The Neumann gap of a polyomino of 17 squares

· A B C D ·
· · E F G H
· · I J K L
· · M · N ·
O P Q · · ·

With ∂ψ/∂n = 0 on the boundary of these 17 unit squares, the continuum −∇² has λ₁ = 0. Bound λ₂. Refine the bounds with high-order elements.

Bounds are rounded outwards (lower ones down, upper ones up). Widths come from the printed bounds.

Let m be the mean of ψ on a square. Over adjacent pairs, Σ(m − m′)² ≤ ∫|∇ψ|², and the variance within the squares is at most ∫|∇ψ|²/π². Adding the variances between and within them gives 1/λ₂ ≤ 1/a + 1/π², where a is the gap of the squares' graph Laplacian.

Dropping BE, DG, EI, GK and HL leaves a tree. Join every pair of squares by its path. By Cauchy–Schwarz, 17/a is at most the largest total length of the paths through one link.

link | smaller side | sizes | each side's summed distances to it | total length
FJ | ABCDEFGH | 8, 9 | 12, 20 | 8×9 + 9×12 + 8×20 = 340
IJ | IMOPQ | 5, 12 | 10, 25 | 5×12 + 12×10 + 5×25 = 305
IM | MOPQ | 4, 13 | 6, 37 | 4×13 + 13×6 + 4×37 = 278
CF | ABCD | 4, 13 | 4, 33 | 4×13 + 13×4 + 4×33 = 236
MQ | OPQ | 3, 14 | 3, 50 | 3×14 + 14×3 + 3×50 = 234
JK | KLN | 3, 14 | 2, 35 | 3×14 + 14×2 + 3×35 = 175
PQ | OP | 2, 15 | 1, 64 | 2×15 + 15×1 + 2×64 = 173
BC | AB | 2, 15 | 1, 47 | 2×15 + 15×1 + 2×47 = 139
FG | GH | 2, 15 | 1, 38 | 2×15 + 15×1 + 2×38 = 121
OP | O | 1, 16 | 0, 79 | 16 + 79 = 95
AB | A | 1, 16 | 0, 62 | 16 + 62 = 78
GH | H | 1, 16 | 0, 53 | 16 + 53 = 69
KL | L | 1, 16 | 0, 50 | 16 + 50 = 66
KN | N | 1, 16 | 0, 50 | 16 + 50 = 66
CD | D | 1, 16 | 0, 49 | 16 + 49 = 65
EF | E | 1, 16 | 0, 40 | 16 + 40 = 56

So a ≥ 1/20 and λ₂ ≥ 0.0497. The full Laplacian has the diagonal (1, 3, 3, 2, 3, 4, 4, 2, 3, 3, 4, 2, 2, 1, 1, 2, 2). With 0.117 taken off it, the pivots are 0.883, 1.75, 2.31, 1.45, 2.13, 2.50, 2.39, 1.46, 2.16, 1.44, 1.86, −0.118, 6.02, 1.86, 0.883, 0.750, 0.00088. Only L's is negative, so a > 0.117 and λ₂ ≥ 0.115. From above, try a bilinear ψ with these corner values:

 · −6 −6 −6 −7 −7  ·
 · −6 −5 −5 −6 −7 −8
 ·  · −1 −3 −5 −7 −8
 ·  ·  5  3 −5 −7 −8
24 22 15 13 −7 −6  ·
24 22 18 16  ·  ·  ·

Summed from A to Q, ∫|∇ψ|² = (4 + 6 + 12 + 4 + 64 + 28 + 16 + 6 + 240 + 240 + 24 + 6 + 624 + 12 + 24 + 204 + 78)/6 = 796/3, ∫ψ² = (1192 + 1092 + 1302 + 1642 + 472 + 826 + 1414 + 2028 + 156 + 336 + 1308 + 2028 + 3228 + 1410 + 19056 + 13440 + 8688)/36 = 29809/18 and ∫ψ = −1/2. Without its mean, ψ gives λ₂ ≤ 0.161. On triangles of diameter h, Crouzeix–Raviart elements with Liu's correction, and conforming linear ones, give these lower and upper bounds:

h | edges | lower | upper | width/upper | time
1 | 115 | 0.128 | 0.161 | 20% | 10 ms
1/2 | 434 | 0.136 | 0.149 | 8.7% | 30 ms
1/4 | 1684 | 0.1395 | 0.1445 | 3.5% | 60 ms
1/8 | 6632 | 0.1409 | 0.1429 | 1.4% | 0.4 s (also bounding λ₃ to λ₆)

The finest mesh also proves λ₃ ≥ ρ = 0.446. For a normalized trial state u of energy Λ < ρ and a field σ with div σ = −Λu and σ·n = 0 on the walls, let η² = ∫|σ − ∇u|². Lehmann–Goerisch gives 1/λ₂ ≤ 1/Λ + ρη²/(Λ²(ρ − Λ)).

degree | triangles | η² | lower | upper Λ | width/upper | time
2 | 68 | 0.00373 | 0.1391 | 0.1445 | 3.7% | 20 ms
3 | 212, graded | 5.0×10⁻⁵ | 0.141855 | 0.141929 | 0.052% | 50 ms
4 | 356, graded | 1.342×10⁻⁶ | 0.1418917 | 0.141893768 | 0.0015% | 0.1 s